Raising a lower bound with many small moment matrices: the π electrons of maleimide with its N–H10 bond stretched to 1.45 Å

Maleimide (C₄H₃NO₂, SMILES O=C1C=CC(=O)N1, with its heavy atoms numbered from the left), with its N–H10 bond stretched from 1.01 to 1.45 Å. Bond lengths in Å: O1–C2, C5–O6 1.20; C3–C4 1.33. We keep 8 electrons in 7 localized RHF/6-31G orbitals, and freeze the other 42. Filled in the mean field: 1 = π(O1–C2), 2 = π(C5–O6), 3 = p(N), 4 = π(C3–C4). Empty: 5 = π*(C3–C4), 6 = π*(O1–C2), 7 = π*(C5–O6).

Let a_p and b_p remove an up and a down electron from orbital p, and E_pq = a_p†a_q + b_p†b_q. Then H = Σ h_pq E_pq + ½ Σ (pq|rs) (E_pq E_rs − δ_qr E_ps) is defined by these rounded integrals, with h_pq = h_qp and (pq|rs) = (qp|rs) = (rs|pq). Any others are set to zero. That can drop small repulsion integrals, apart from their mean field, which we add to h. With that and the rounding, this H is only a model of the active space. Energies are in millihartree.
h11 = −2329, h22 = −2329, h33 = −2577, h44 = −2188, h55 = −1855, h66 = −2068, h77 = −2068, h12 = 19, h13 = −86, h14 = −77, h15 = −5, h16 = 113, h17 = 10, h23 = −86, h24 = −77, h25 = 5, h26 = −10, h27 = −113, h34 = −84, h36 = −30, h37 = 30, h46 = 65, h47 = −65, h56 = 64, h57 = 64, h67 = −16
(11|11) = 586, (11|22) = 141, (11|33) = 255, (11|44) = 205, (11|55) = 207, (11|66) = 501, (11|77) = 168, (22|22) = 586, (22|33) = 255, (22|44) = 205, (22|55) = 207, (22|66) = 168, (22|77) = 501, (33|33) = 586, (33|44) = 228, (33|55) = 222, (33|66) = 335, (33|77) = 335, (44|44) = 437, (44|55) = 457, (44|66) = 248, (44|77) = 248, (55|55) = 501, (55|66) = 247, (55|77) = 247, (66|66) = 534, (66|77) = 208, (77|77) = 534
(16|16) = 145, (27|27) = 145, (36|36) = 45, (37|37) = 45, (45|45) = 135, (46|46) = 13, (47|47) = 13
(11|14) = 13, (11|15) = −38, (11|16) = 102, (11|17) = 28, (11|25) = −8, (11|26) = 25, (11|27) = 22, (11|34) = 9, (11|36) = −56, (11|37) = −26, (11|45) = 31, (11|46) = −36, (11|56) = −8, (11|67) = 14, (22|15) = 8, (22|16) = −22, (22|17) = −25, (22|24) = 13, (22|25) = 38, (22|26) = −28, (22|27) = −102, (22|34) = 9, (22|36) = 26, (22|37) = 56, (22|45) = −31, (22|47) = 36, (22|57) = −8, (22|67) = 14, (33|14) = 8, (33|16) = −51, (33|24) = 8, (33|27) = 51, (33|36) = 85, (33|37) = −85, (33|46) = −17, (33|47) = 17, (33|67) = −33, (44|13) = 9, (44|15) = 21, (44|16) = −39, (44|23) = 9, (44|25) = −21, (44|27) = 39, (44|34) = −12, (44|36) = −11, (44|37) = 11, (44|46) = 29, (44|47) = −29, (44|56) = 11, (44|57) = 11, (44|67) = −8, (55|13) = 9, (55|14) = −8, (55|15) = 23, (55|16) = −36, (55|23) = 9, (55|24) = −8, (55|25) = −23, (55|27) = 36, (55|34) = −15, (55|36) = −12, (55|37) = 12, (55|46) = 34, (55|47) = −34, (55|56) = 14, (55|57) = 14, (55|67) = −9, (66|13) = 15, (66|14) = 23, (66|15) = −26, (66|16) = −15, (66|17) = 17, (66|25) = −9, (66|26) = 24, (66|27) = 29, (66|34) = 11, (66|36) = −48, (66|37) = −38, (66|45) = 38, (66|46) = −42, (77|15) = 9, (77|16) = −29, (77|17) = −24, (77|23) = 15, (77|24) = 23, (77|25) = 26, (77|26) = −17, (77|27) = 15, (77|34) = 11, (77|36) = 38, (77|37) = 48, (77|45) = −38, (77|47) = 42
(12|16) = 11, (12|27) = −11, (13|16) = −28, (13|36) = −8, (14|16) = −13, (14|45) = 15, (15|16) = −14, (15|45) = −9, (16|17) = 14, (16|56) = −15, (16|67) = 11, (23|27) = 28, (23|37) = 8, (24|27) = 13, (24|45) = −15, (25|27) = −14, (25|45) = −9, (26|27) = 14, (27|57) = 15, (27|67) = −11, (35|45) = −12, (36|37) = −20, (36|45) = −10, (36|67) = −12, (37|45) = −10, (37|67) = 12, (45|56) = 23, (45|57) = −23

E₀ is the lowest energy of this finite-basis H for 8 electrons with total spin 0. ⟨H⟩ is linear in the moments γ_pq = ⟨E_pq⟩ and Γ(pq|rs) = ⟨E_pq E_rs⟩ − δ_qr γ_ps, the spin-free one- and two-electron reduced density matrices (RDMs). As H is real, we can take the state to be real, with γ_pq = γ_qp and Γ(pq|rs) = Γ(rs|pq) = Γ(qp|sr). Minimizing ⟨H⟩ over all values of the moments that meet a chosen set of necessary conditions is a semidefinite program, and gives a lower bound (the variational 2-RDM method, or bootstrap).

Our operators are the excitations E_pq, the triplet excitations M_pq = √6 b_p†a_q, the singlet pairs S_pq = b_q a_p + b_p a_q, the triplet pairs T_pq = √6 a_q a_p, the hole pairs S† and T†, and c_p = √2 a_p and c†. The square roots only clear fractions. Averaging a state over all directions of its spin leaves γ and Γ unchanged, so we always do so, for trial states too. Then γ and Γ determine the averages of our operators' products, through ⟨a_p†a_q⟩ = γ_pq/2, ⟨a_p†b_r†b_s a_q⟩ = [2Γ(pq|rs) + Γ(ps|rq)]/6 and ⟨a_p†a_r†a_s a_q⟩ = [Γ(pq|rs) − Γ(ps|rq)]/6, and the same with a and b exchanged.

The N-representability conditions that we impose are:
- Sum rules, two for the number of electrons and one for the total spin: Σ γ_pp = 8, Σ_r Γ(pq|rr) = 7γ_pq and Σ_r Γ(pr|rq) = −2γ_pq.
- The square O†O has ⟨O†O⟩ ≥ 0 for every real combination O of the operators in a chosen basis, so that their moment matrix ⟨A†B⟩ is positive semidefinite. It has a block for each type of operator, and the constant 1 counts as type E. Complete blocks give the P (S, T), Q (S†, T†) and G (E, M) conditions.

For a cubic operator O, the three-body terms cancel in the anticommutator {O†, O} = O†O + OO†, which we take as its square. So ⟨{O†, O}⟩ ≥ 0 is one more condition on the same moments (Erdahl). Cubic operators in the basis get blocks of their own, with entries ⟨{A†, B}⟩. The blocks Ec and Ma hold the products E_pq c_r (spin 1/2) and M_pq a_r (spin 3/2), and if complete they give the T2 condition. Sc and Ta hold S_pq c_r (spin 1/2) and T_pq a_r (spin 3/2), and give T1. Not all are independent, as S_pq c_r + S_qr c_p + S_rp c_q = 0.

This H is small enough to diagonalize, so we do that first. To make a trial state, we take the main kets of the exact lowest state, and optimize and round their amplitudes. This trial state, which we don't normalize, gives an upper bound. In its kets, pq creates the singlet pair a_p†b_q† + a_q†b_p†, and pp creates a_p†b_p†.
ψ = 500|11 22 33 44⟩ − 99|11 22 33 55⟩ − 82|11 33 44 77⟩ − 82|22 33 44 66⟩ − 16|11 22 44 66⟩ − 16|11 22 44 77⟩ + 16|11 27 33 44⟩ − 16|16 22 33 44⟩ + 15|11 33 55 77⟩ + 15|22 33 55 66⟩ + 14|11 33 44 57⟩ + 14|22 33 44 56⟩ + 12|33 44 66 77⟩ − 11|11 22 34 55⟩ − 11|11 24 33 55⟩ − 11|11 33 44 67⟩ − 11|14 22 33 55⟩ − 11|22 33 44 67⟩ + 9|11 22 33 56⟩ + 9|11 22 33 57⟩ + 9|11 22 44 67⟩ − 5|11 22 33 66⟩ − 5|11 22 33 77⟩ − 5|11 23 44 77⟩ − 5|13 22 44 66⟩ + 4|11 22 33 46⟩ − 4|11 22 33 47⟩ − 4|11 27 33 55⟩ + 4|16 22 33 55⟩ + 3|11 22 36 45⟩ + 3|11 22 37 45⟩ + 3|11 22 55 66⟩ + 3|11 22 55 77⟩ + 3|11 33 47 55⟩ + 3|11 44 66 77⟩ − 3|22 33 46 55⟩ + 3|22 44 66 77⟩ − 2|11 22 55 67⟩ + 2|11 24 33 56⟩ + 2|11 24 33 57⟩ − 2|11 25 33 77⟩ − 2|11 33 44 55⟩ + 2|11 33 55 67⟩ + 2|11 34 55 77⟩ + 2|12 33 44 66⟩ + 2|12 33 44 77⟩ + 2|14 22 33 56⟩ + 2|14 22 33 57⟩ + 2|14 33 55 77⟩ + 2|15 22 33 66⟩ + 2|16 33 44 77⟩ − 2|17 33 44 66⟩ − 2|22 33 44 55⟩ + 2|22 33 55 67⟩ + 2|22 34 55 66⟩ + 2|24 33 55 66⟩ + 2|26 33 44 77⟩ − 2|27 33 44 66⟩ − 2|33 44 56 77⟩ − 2|33 44 57 66⟩ − 2|33 55 66 77⟩ + |11 33 44 56⟩ + |11 36 44 77⟩ + |22 33 44 57⟩
Its energy is U ≈ −11577.423, and its correlation energy, counted from its first ket, is 82. The orbitals hold 1.94, 1.94, 1.99, 1.92, 0.08, 0.06 and 0.06 electrons, each rounded separately. By the gap we mean U minus the lower bound, and by a gain or loss a rise or fall of the lower bound. We also use E₀ to judge our progress and decide when to stop.

We start with every linear and quadratic operator in the basis. The bound is then −11583.82.

Small matrices are cheaper than large ones, so instead of enlarging that basis we now choose small sets of operators of one type, and require each set's own moment matrix to be positive semidefinite. Sets may overlap. A step can start a new set, extend one, or merge two, and its cost is the number of new entries below the diagonal. At each step we look for moves that would rule out the current minimizer, and shortlist them by cheap estimates that use ψ. We try each candidate by solving again, and keep the one that gains most for its cost. Those that we show or work through are picked afterwards: the best of each sort of move, and a random sample of the others. Choices are made before rounding, and ties or very near ties are broken arbitrarily. Gains, losses and computed bounds follow from the rounded gaps, so a very small gain or loss shows as zero. Moments, matrix entries, weights and other diagnostics are each rounded from unrounded values, so they can disagree in the last digits, or show as zero when small. Numbers are computed in floating point unless they are called proved. Proved bounds are rounded outwards, and the windows between them come from the printed numbers, as do percentages. By the minimizer we mean the optimal moments, taken near their analytic centre if they aren't unique.

Steps 1 to 4, showing only what we keep:
step | gap | choice | cost | gain
1 | 6.40 | start {M55a6, M65a6} | 1 | 0.06
2 | 6.34 | start {M55a7, M75a7} | 1 | 0.08
3 | 6.26 | start {S11c3, S22c3, S66c3, S77c3} | 6 | 0.38
4 | 5.88 | start {T45a6, T45a7} | 1 | 0.03

Step 5. The gap is 5.85. We try 20 candidates, and show 7.
The off-diagonal moments that lower the minimizer's energy most, relative to ψ, are Γ(33|37) = 0.020 (0.001 in ψ; coefficient −170 in ⟨H⟩, counting every term with this moment), Γ(33|36) = −0.020 (−0.001 in ψ; coefficient 170 in ⟨H⟩), Γ(22|36) = −0.035 (−0.001 in ψ; coefficient 52 in ⟨H⟩) and Γ(11|37) = 0.035 (0.001 in ψ; coefficient −52 in ⟨H⟩).
candidate | a violated O | ⟨{O†, O}⟩ | in ψ | cost | gain
add M33a6 to {M55a6, M65a6} | M65a6 + 0.8 M55a6 + 0.6 M33a6 | −0.0059 | 0.014 | 2 | 0.05
add M65a7 to {M55a6, M65a6} | M65a6 + 0.7 M55a6 + 0.2 M65a7 | −0.0039 | 0.014 | 2 | 0.03
add M56a7 to {M55a7, M75a7} | M55a7 + M75a7 − 0.2 M56a7 | −0.0079 | 0.016 | 2 | 0.04
add M72a5 to {M55a7, M75a7} | M75a7 + 0.8 M55a7 + 0.1 M72a5 | −0.0052 | 0.0094 | 2 | 0.04
add M75a6 to {M55a7, M75a7} | M75a7 + 0.7 M55a7 + 0.2 M75a6 | −0.0039 | 0.014 | 2 | 0.03
start {T13a5, T13a6} | T13a6 + 0.2 T13a5 | −0.0038 | 0.0053 | 1 | 0.03
start {T25a7, T26a7} | T25a7 − 0.6 T26a7 | −0.0086 | 0.0015 | 1 | 0.02
We start {T13a5, T13a6}.

The dual solution is a certificate: it writes ⟨H⟩ as the bound plus nonnegative terms, such as weighted squares. A term's slack is its value in ψ, so the slacks add up to the gap and show where the bound, or ψ, falls short. In a tight certificate, an operator's square can therefore have a large weight only if the operator nearly annihilates ψ. A certificate's split into squares isn't unique, so squares that we quote in different places can come from different splits.

Step 6. The gap is 5.82. We try 21 candidates, and show 6.
Terms with most slack, taking at most one from each block: the square of E45 + 0.96 E66 − 0.95 E77 + 0.84 E11 + … with weight 53 has 0.9; the square of S77 + 0.99 S66 + 0.17 S22 + 0.17 S11 + … with weight 41 has 0.5; the square of M66 − 0.94 M77 + 0.7 M45 + 0.45 M44 + … with weight 13 has 0.29.
The minimizer has Γ(22|33) = 3.837 (3.868 in ψ) and γ77 = 0.070 (0.061 in ψ). For A = T23a7 and B = T23a5,
⟨{A†, A}⟩ = 6 − 3γ22 − 3γ33 − 3γ77 + Γ(22|33) + Γ(22|77) − Γ(23|32) − Γ(27|72) + Γ(33|77) − Γ(37|73) = 0.0045
⟨{A†, B}⟩ = −3γ57 + Γ(22|57) − Γ(25|72) + Γ(33|57) − Γ(35|73) = −0.046, ⟨{B†, B}⟩ = 6 − 3γ22 − 3γ33 − 3γ55 + Γ(22|33) + Γ(22|55) − Γ(23|32) − Γ(25|52) + Γ(33|55) − Γ(35|53) = 0.25
So O = A + 0.2B has ⟨{O†, O}⟩ = −0.0039, against 0.0053 in ψ.
candidate | a violated O | ⟨{O†, O}⟩ | in ψ | cost | gain
add M15a6 to {M55a6, M65a6} | M65a6 + 0.7 M55a6 + 0.03 M15a6 | −0.0042 | 0.0074 | 2 | 0.04
add M33a7 to {M55a7, M75a7} | M75a7 + 0.8 M55a7 + 0.6 M33a7 | −0.0059 | 0.014 | 2 | 0.04
add M56a7 to {M55a7, M75a7} | M55a7 + M75a7 − 0.2 M56a7 | −0.0077 | 0.016 | 2 | 0.04
add T13a7 to {T13a5, T13a6} | T13a6 − 0.2 T13a7 + 0.1 T13a5 | −0.0038 | 0.0029 | 2 | 0.08
start {T23a5, T23a7} | T23a7 + 0.2 T23a5 | −0.0039 | 0.0053 | 1 | 0.03
start {T25a7, T26a7} | T25a7 − 0.6 T26a7 | −0.0047 | 0.0015 | 1 | 0.00
We add T13a7 to {T13a5, T13a6}.

Step 7. The gap is 5.74. We try 19 candidates, and show 5.
The minimizer has Γ(22|33) = 3.837 (3.868 in ψ) and γ77 = 0.070 (0.061 in ψ). For A = T23a7 and B = T23a5,
⟨{A†, A}⟩ = 6 − 3γ22 − 3γ33 − 3γ77 + Γ(22|33) + Γ(22|77) − Γ(23|32) − Γ(27|72) + Γ(33|77) − Γ(37|73) = 0.0038
⟨{A†, B}⟩ = −3γ57 + Γ(22|57) − Γ(25|72) + Γ(33|57) − Γ(35|73) = −0.046, ⟨{B†, B}⟩ = 6 − 3γ22 − 3γ33 − 3γ55 + Γ(22|33) + Γ(22|55) − Γ(23|32) − Γ(25|52) + Γ(33|55) − Γ(35|53) = 0.25
So O = A + 0.2B has ⟨{O†, O}⟩ = −0.0046, against 0.0053 in ψ.
candidate | a violated O | ⟨{O†, O}⟩ | in ψ | cost | gain
add M33a7 to {M55a7, M75a7} | M75a7 + 0.9 M55a7 + 0.6 M33a7 | −0.0065 | 0.015 | 2 | 0.05
add M56a7 to {M55a7, M75a7} | M55a7 + M75a7 − 0.2 M56a7 | −0.0078 | 0.016 | 2 | 0.04
start {T13a6, T15a6, T16a7} | T15a6 + 0.7 T16a7 + 0.3 T13a6 | −0.014 | 0.0020 | 3 | 0.03
start {T23a5, T23a7} | T23a7 + 0.2 T23a5 | −0.0046 | 0.0053 | 1 | 0.05
start {T23a6, T23a7} | T23a7 − 0.2 T23a6 | −0.0038 | 0.0037 | 1 | 0.04
We start {T23a5, T23a7}.

Step 8. The gap is 5.69. We try 22 candidates, and show 5.
The minimizer has γ57 = −0.027 (−0.017 in ψ; coefficient 128 in ⟨H⟩) and Γ(55|77) = 0.028 (0.007 in ψ). For A = M55a7, B = M75a7, C = M12a7 and D = M56a7,
⟨{A†, A}⟩ = 3γ55 − 3Γ(55|55) − Γ(55|77) − 2Γ(57|75) = 0.023
⟨{A†, B}⟩ = 3γ57 − 3Γ(55|57) − 3Γ(57|77) = −0.0207, ⟨{B†, B}⟩ = 3γ77 − Γ(55|77) − 2Γ(57|75) − 3Γ(77|77) = 0.018
⟨{A†, C}⟩ = −Γ(12|55) − 2Γ(15|52) = −0.014, ⟨{B†, C}⟩ = −Γ(12|57) − 2Γ(17|52) = −0.002, ⟨{C†, C}⟩ = 3γ11 − 2Γ(11|22) − 2Γ(11|77) − Γ(12|21) − Γ(17|71) + Γ(22|77) − Γ(27|72) = 0.029
⟨{A†, D}⟩ = −3Γ(55|56) + Γ(56|77) − Γ(57|76) = 0.044, ⟨{B†, D}⟩ = −3Γ(56|57) = −0.001, ⟨{C†, D}⟩ = −Γ(12|65) − 2Γ(15|62) = −0.002, ⟨{D†, D}⟩ = 3γ55 − 2Γ(55|66) − 2Γ(55|77) − Γ(56|65) − Γ(57|75) + Γ(66|77) − Γ(67|76) = 0.23
So O = A + 0.8B + 0.4C − 0.2D has ⟨{O†, O}⟩ = −0.014, against 0.014 in ψ.
candidate | a violated O | ⟨{O†, O}⟩ | in ψ | cost | gain
add M61a5 to {M55a6, M65a6} | M65a6 + 0.8 M55a6 − 0.1 M61a5 | −0.0051 | 0.0094 | 2 | 0.03
add M65a7 to {M55a6, M65a6} | M65a6 + 0.7 M55a6 + 0.2 M65a7 | −0.0053 | 0.014 | 2 | 0.03
add T23a6 to {T23a5, T23a7} | T23a7 − 0.2 T23a6 + 0.1 T23a5 | −0.0041 | 0.0029 | 2 | 0.10
start {M12a7, M55a7, M56a7, M75a7} | M55a7 + 0.8 M75a7 + 0.4 M12a7 − 0.2 M56a7 | −0.014 | 0.014 | 6 | 0.05
start {T13a5, T14a5, T14a6} | T14a5 + T14a6 − 0.2 T13a5 | −0.017 | 0.012 | 3 | 0.03
We add T23a6 to {T23a5, T23a7}.

Step 9. The gap is 5.59. We try 21 candidates, and show 7.
Slack in each block or other part of the certificate, leaving out any that rounds to zero: E 2.3, M 1.1, S 0.9, S† 0.6, T† 0.3, Ma 0.2, Sc 0.1, Ta 0.1.
candidate | a violated O | ⟨{O†, O}⟩ | in ψ | cost | gain
add M33a6 to {M55a6, M65a6} | M65a6 + 0.9 M55a6 + 0.5 M33a6 | −0.0050 | 0.014 | 2 | 0.03
add M56a7 to {M55a6, M65a6} | M55a6 + 0.9 M65a6 + 0.2 M56a7 | −0.0078 | 0.014 | 2 | 0.03
add M25a7 to {M55a7, M75a7} | M75a7 + 0.8 M55a7 − 0.03 M25a7 | −0.0044 | 0.0078 | 2 | 0.03
add M56a7 to {M55a7, M75a7} | M55a7 + 0.9 M75a7 − 0.2 M56a7 | −0.0078 | 0.014 | 2 | 0.03
start {T12a5, T12a6, T14a5, T14a6} | T12a6 − T14a5 − T14a6 + 0.3 T12a5 | −0.036 | 0.027 | 6 | 0.02
start {T24a5, T24a7} | T24a7 + 0.9 T24a5 | −0.0053 | 0.014 | 1 | 0.00
start {T35a6, T35a7, T36a7, T46a7} | T36a7 + 0.4 T35a6 − 0.4 T35a7 + 0.2 T46a7 | −0.021 | 0.0079 | 6 | 0.04
We add M56a7 to {M55a6, M65a6}.

Step 10. The gap is 5.56. We try 22 candidates, and show 7.
The minimizer has γ55 = 0.101 (0.085 in ψ) and Γ(11|44) = 3.704 (3.725 in ψ). For A = T14a5, B = T14a6 and C = T13a5,
⟨{A†, A}⟩ = 6 − 3γ11 − 3γ44 − 3γ55 + Γ(11|44) + Γ(11|55) − Γ(14|41) − Γ(15|51) + Γ(44|55) − Γ(45|54) = 0.023
⟨{A†, B}⟩ = −3γ56 + Γ(11|56) − Γ(15|61) + Γ(44|56) − Γ(45|64) = −0.0220, ⟨{B†, B}⟩ = 6 − 3γ11 − 3γ44 − 3γ66 + Γ(11|44) + Γ(11|66) − Γ(14|41) − Γ(16|61) + Γ(44|66) − Γ(46|64) = 0.017
⟨{A†, C}⟩ = −3γ34 + Γ(11|34) − Γ(13|41) + Γ(34|55) − Γ(35|54) = 0.038, ⟨{B†, C}⟩ = Γ(34|56) − Γ(36|54) = 0.010, ⟨{C†, C}⟩ = 6 − 3γ11 − 3γ33 − 3γ55 + Γ(11|33) + Γ(11|55) − Γ(13|31) − Γ(15|51) + Γ(33|55) − Γ(35|53) = 0.24
So O = A + B − 0.2C has ⟨{O†, O}⟩ = −0.014, against 0.012 in ψ.
candidate | a violated O | ⟨{O†, O}⟩ | in ψ | cost | gain
merge {M55a7, M75a7} and {M55a6, M56a7, M65a6} | M55a7 + 0.9 M75a7 − 0.8 M55a6 − 0.7 M65a6 − 0.3 M56a7 | −0.024 | 0.024 | 6 | 0.05
add M33a7 to {M55a7, M75a7} | M75a7 + 0.9 M55a7 + 0.6 M33a7 | −0.0056 | 0.015 | 2 | 0.04
add M33a6 to {M55a6, M56a7, M65a6} | M55a6 + M65a6 + 0.6 M33a6 + 0.1 M56a7 | −0.0057 | 0.014 | 3 | 0.04
start {S15c4, S16c4, S25c4, S27c4} | S15c4 − S25c4 + 0.8 S16c4 − 0.8 S27c4 | −0.029 | 0.031 | 6 | 0.02
start {T12a5, T12a6, T14a5, T14a6} | T12a6 − T14a5 − T14a6 + 0.3 T12a5 | −0.031 | 0.027 | 6 | 0.02
start {T13a5, T14a5, T14a6} | T14a5 + T14a6 − 0.2 T13a5 | −0.014 | 0.012 | 3 | 0.02
start {T23a5, T24a5, T24a7} | T24a5 + T24a7 − 0.2 T23a5 | −0.015 | 0.012 | 3 | 0.03
We add M33a7 to {M55a7, M75a7}.

Step 11. The gap is 5.52. We try 21 candidates, and show 7.
candidate | a violated O | ⟨{O†, O}⟩ | in ψ | cost | gain
add M21a6 to {M55a6, M56a7, M65a6} | M55a6 + 0.9 M65a6 + 0.6 M21a6 | −0.0069 | 0.018 | 3 | 0.03
add M33a6 to {M55a6, M56a7, M65a6} | M55a6 + 0.9 M65a6 + 0.5 M33a6 + 0.1 M56a7 | −0.0042 | 0.012 | 3 | 0.03
add M61a5 to {M55a6, M56a7, M65a6} | M55a6 + M65a6 + 0.1 M56a7 − 0.1 M61a5 | −0.0052 | 0.0089 | 3 | 0.04
add M72a5 to {M33a7, M55a7, M75a7} | M75a7 + 0.9 M55a7 + 0.4 M33a7 + 0.1 M72a5 | −0.0051 | 0.010 | 3 | 0.04
add S25c3 to {S11c3, S22c3, S66c3, S77c3} | S66c3 − S77c3 − 0.2 S25c3 − 0.17 S22c3 + 0.16 S11c3 | −0.0049 | 0.017 | 4 | 0.03
start {T13a5, T14a5, T14a6} | T14a5 + T14a6 − 0.2 T13a5 | −0.014 | 0.012 | 3 | 0.02
start {T35a7, T36a7, T46a7} | T36a7 − 0.5 T35a7 + 0.2 T46a7 | −0.011 | 0.0094 | 3 | 0.02
We add M72a5 to {M33a7, M55a7, M75a7}.

Step 12. The gap is 5.48. We try 20 candidates, and show 5.
candidate | a violated O | ⟨{O†, O}⟩ | in ψ | cost | gain
add S33c5 to {S11c3, S22c3, S66c3, S77c3} | S66c3 − S77c3 − 0.17 S22c3 + 0.16 S11c3 − 0.1 S33c5 | −0.0027 | 0.017 | 4 | 0.03
add S66c4 to {S11c3, S22c3, S66c3, S77c3} | S66c3 − 0.9 S77c3 + 0.17 S11c3 − 0.14 S22c3 + 0.1 S66c4 | −0.0038 | 0.011 | 4 | 0.05
start {M11a2, M21a2, M51a5, M51a6} | M11a2 − 0.7 M21a2 + 0.7 M51a5 + 0.7 M51a6 | −0.018 | 0.021 | 6 | 0.01
start {T13a5, T14a5, T14a6} | T14a5 + T14a6 − 0.2 T13a5 | −0.014 | 0.012 | 3 | 0.02
start {T35a6, T35a7, T36a7, T46a7} | T36a7 − 0.4 T35a7 + 0.3 T35a6 + 0.2 T46a7 | −0.014 | 0.0076 | 6 | 0.03
We add S66c4 to {S11c3, S22c3, S66c3, S77c3}.

Step 13. The gap is 5.43. We try 19 candidates, and show 5.
candidate | a violated O | ⟨{O†, O}⟩ | in ψ | cost | gain
add M65a7 to {M55a6, M56a7, M65a6} | M65a6 + 0.9 M55a6 + 0.2 M65a7 + 0.1 M56a7 | −0.0067 | 0.014 | 3 | 0.04
add M56a7 to {M33a7, M55a7, M72a5, M75a7} | M55a7 + 0.9 M75a7 + 0.5 M33a7 − 0.2 M56a7 + 0.1 M72a5 | −0.0041 | 0.011 | 4 | 0.03
start {T12a7, T23a5, T24a5, T24a7} | T24a7 + 0.9 T24a5 + 0.5 T12a7 − 0.2 T23a5 | −0.016 | 0.016 | 6 | 0.02
start {T23a5, T24a5, T24a7} | T24a5 + T24a7 − 0.2 T23a5 | −0.010 | 0.012 | 3 | 0.01
start {T35a7, T36a7, T46a7} | T36a7 − 0.5 T35a7 + 0.2 T46a7 | −0.0093 | 0.0094 | 3 | 0.01
We add M65a7 to {M55a6, M56a7, M65a6}.

Step 14. The gap is 5.39. We try 20 candidates, and show 5.
The minimizer has γ77 = 0.071 (0.061 in ψ) and γ66 = 0.071 (0.061 in ψ). For A = T36a7, B = T35a7, C = T35a6 and D = T46a7,
⟨{A†, A}⟩ = 6 − 3γ33 − 3γ66 − 3γ77 + Γ(33|66) + Γ(33|77) − Γ(36|63) − Γ(37|73) + Γ(66|77) − Γ(67|76) = 0.011
⟨{A†, B}⟩ = −3γ56 + Γ(33|56) − Γ(35|63) + Γ(56|77) − Γ(57|76) = 0.020, ⟨{B†, B}⟩ = 6 − 3γ33 − 3γ55 − 3γ77 + Γ(33|55) + Γ(33|77) − Γ(35|53) − Γ(37|73) + Γ(55|77) − Γ(57|75) = 0.034
⟨{A†, C}⟩ = 3γ57 − Γ(33|57) + Γ(35|73) + Γ(56|67) − Γ(57|66) = −0.014, ⟨{B†, C}⟩ = −3γ67 + Γ(33|67) − Γ(36|73) + Γ(55|67) − Γ(56|75) = −0.004, ⟨{C†, C}⟩ = 6 − 3γ33 − 3γ55 − 3γ66 + Γ(33|55) + Γ(33|66) − Γ(35|53) − Γ(36|63) + Γ(55|66) − Γ(56|65) = 0.03
⟨{A†, D}⟩ = −3γ34 + Γ(34|66) + Γ(34|77) − Γ(36|64) − Γ(37|74) = −0.034, ⟨{B†, D}⟩ = Γ(34|56) − Γ(36|54) = 0.010, ⟨{C†, D}⟩ = −Γ(34|57) + Γ(37|54) = −0.011, ⟨{D†, D}⟩ = 6 − 3γ44 − 3γ66 − 3γ77 + Γ(44|66) + Γ(44|77) − Γ(46|64) − Γ(47|74) + Γ(66|77) − Γ(67|76) = 0.21
So O = A − 0.5B + 0.3C + 0.2D has ⟨{O†, O}⟩ = −0.014, against 0.0084 in ψ.
candidate | a violated O | ⟨{O†, O}⟩ | in ψ | cost | gain
add M21a6 to {M55a6, M56a7, M65a6, M65a7} | M55a6 + 0.8 M65a6 + 0.5 M21a6 + 0.1 M56a7 | −0.0066 | 0.013 | 4 | 0.03
add M61a5 to {M55a6, M56a7, M65a6, M65a7} | M65a6 + 0.9 M55a6 + 0.1 M56a7 − 0.1 M61a5 + 0.1 M65a7 | −0.0052 | 0.0073 | 4 | 0.05
add S33c5 to {S11c3, S22c3, S66c3, S66c4, S77c3} | S66c3 − 0.95 S77c3 + 0.17 S11c3 − 0.16 S22c3 − 0.1 S33c5 + 0.1 S66c4 | −0.0027 | 0.015 | 5 | 0.04
add S77c4 to {S11c3, S22c3, S66c3, S66c4, S77c3} | S77c3 − 0.9 S66c3 + 0.17 S22c3 − 0.15 S11c3 − 0.1 S66c4 + 0.1 S77c4 | −0.0038 | 0.011 | 5 | 0.05
start {T35a6, T35a7, T36a7, T46a7} | T36a7 − 0.5 T35a7 + 0.3 T35a6 + 0.2 T46a7 | −0.014 | 0.0084 | 6 | 0.02
We add M61a5 to {M55a6, M56a7, M65a6, M65a7}.

Steps 15 to 19, showing only what we keep:
step | gap | choice | cost | gain
15 | 5.34 | add S77c4 to {S11c3, S22c3, S66c3, S66c4, S77c3} | 5 | 0.05
16 | 5.29 | add M33a6 to {M55a6, M56a7, M61a5, M65a6, M65a7} | 5 | 0.03
17 | 5.26 | add M12a7 to {M33a7, M55a7, M72a5, M75a7} | 4 | 0.03
18 | 5.23 | add T12a6 to {T13a5, T13a6, T13a7} | 3 | 0.03
19 | 5.20 | add S33c5 to {S11c3, S22c3, S66c3, S66c4, S77c3, S77c4} | 6 | 0.03

We stop here, because our limited search finds no candidate that gains much for its cost, though a wider one might. We end with 6 sets and 56 entries, for which the bound is −11582.59 and the gap is 5.17:
set | loss if removed
M33a6, M55a6, M56a7, M61a5, M65a6, M65a7 | 0.28
M12a7, M33a7, M55a7, M72a5, M75a7 | 0.21
S11c3, S22c3, S33c5, S66c3, S66c4, S77c3, S77c4 | 0.71
T45a6, T45a7 | 0.00
T23a5, T23a6, T23a7 | 0.10
T12a6, T13a5, T13a6, T13a7 | 0.15
Merging all the sets of each type would take 112 entries and leave a gap of 5.10.

Completing every cubic block would leave a gap of 1.018.

The sum-of-squares certificate for the conditions that we chose, rounded to rational numbers and verified in exact arithmetic, proves E₀ ≥ −11582.60. These are some of its main squares:
weight | operator | slack
163 | E45 + 0.21 E54 + 0.19 E66 − 0.19 E77 + … | 0.4
130 | E55 + 0.96 E44 − 0.24 E47 − 1.79 + … | 0.2
70 | S22† + 0.28 S23† + 0.25 S37† + 0.17 S77† + … | 0.1
66 | S11† + 0.29 S13† − 0.24 S36† + 0.17 S66† + … | 0.1
52 | S77 + 0.57 S66 + 0.17 S22 + 0.1 S11 + … | 0.4
15 | S77c3 − 0.99 S66c3 + 0.17 S22c3 − 0.16 S11c3 + … | 0.2
To see why S11† and S66† go together, note that S11†|22 33 44 66⟩ = S66†|11 22 33 44⟩. These kets have amplitudes −82 and 500 in ψ, so they cancel in S11† + 0.16 S66†. Its square averages to 0.010 in ψ, against 0.11 for S11† alone.
Note that S77|11 33 44 77⟩ = S22|11 22 33 44⟩. These kets have amplitudes −82 and 500 in ψ, so they cancel in S77 + 0.16 S22. Its square averages to 0.0060 in ψ, against 0.11 for S77 alone.
Note that S77c3|11 33 44 77⟩ = S22c3|11 22 33 44⟩. These kets have amplitudes −82 and 500 in ψ, so they cancel in S77c3 + 0.16 S22c3. Its square averages to 0.015 in ψ, against 0.22 for S77c3 alone.

With the trial state, we have proved −11582.60 ≤ E₀ ≤ −11577.42, a window of 5.18, or 6.3% of ψ's correlation energy. Our earlier diagonalization gave E₀ ≈ −11578.31, so the lower bound is off by 4.29 and the upper by 0.89.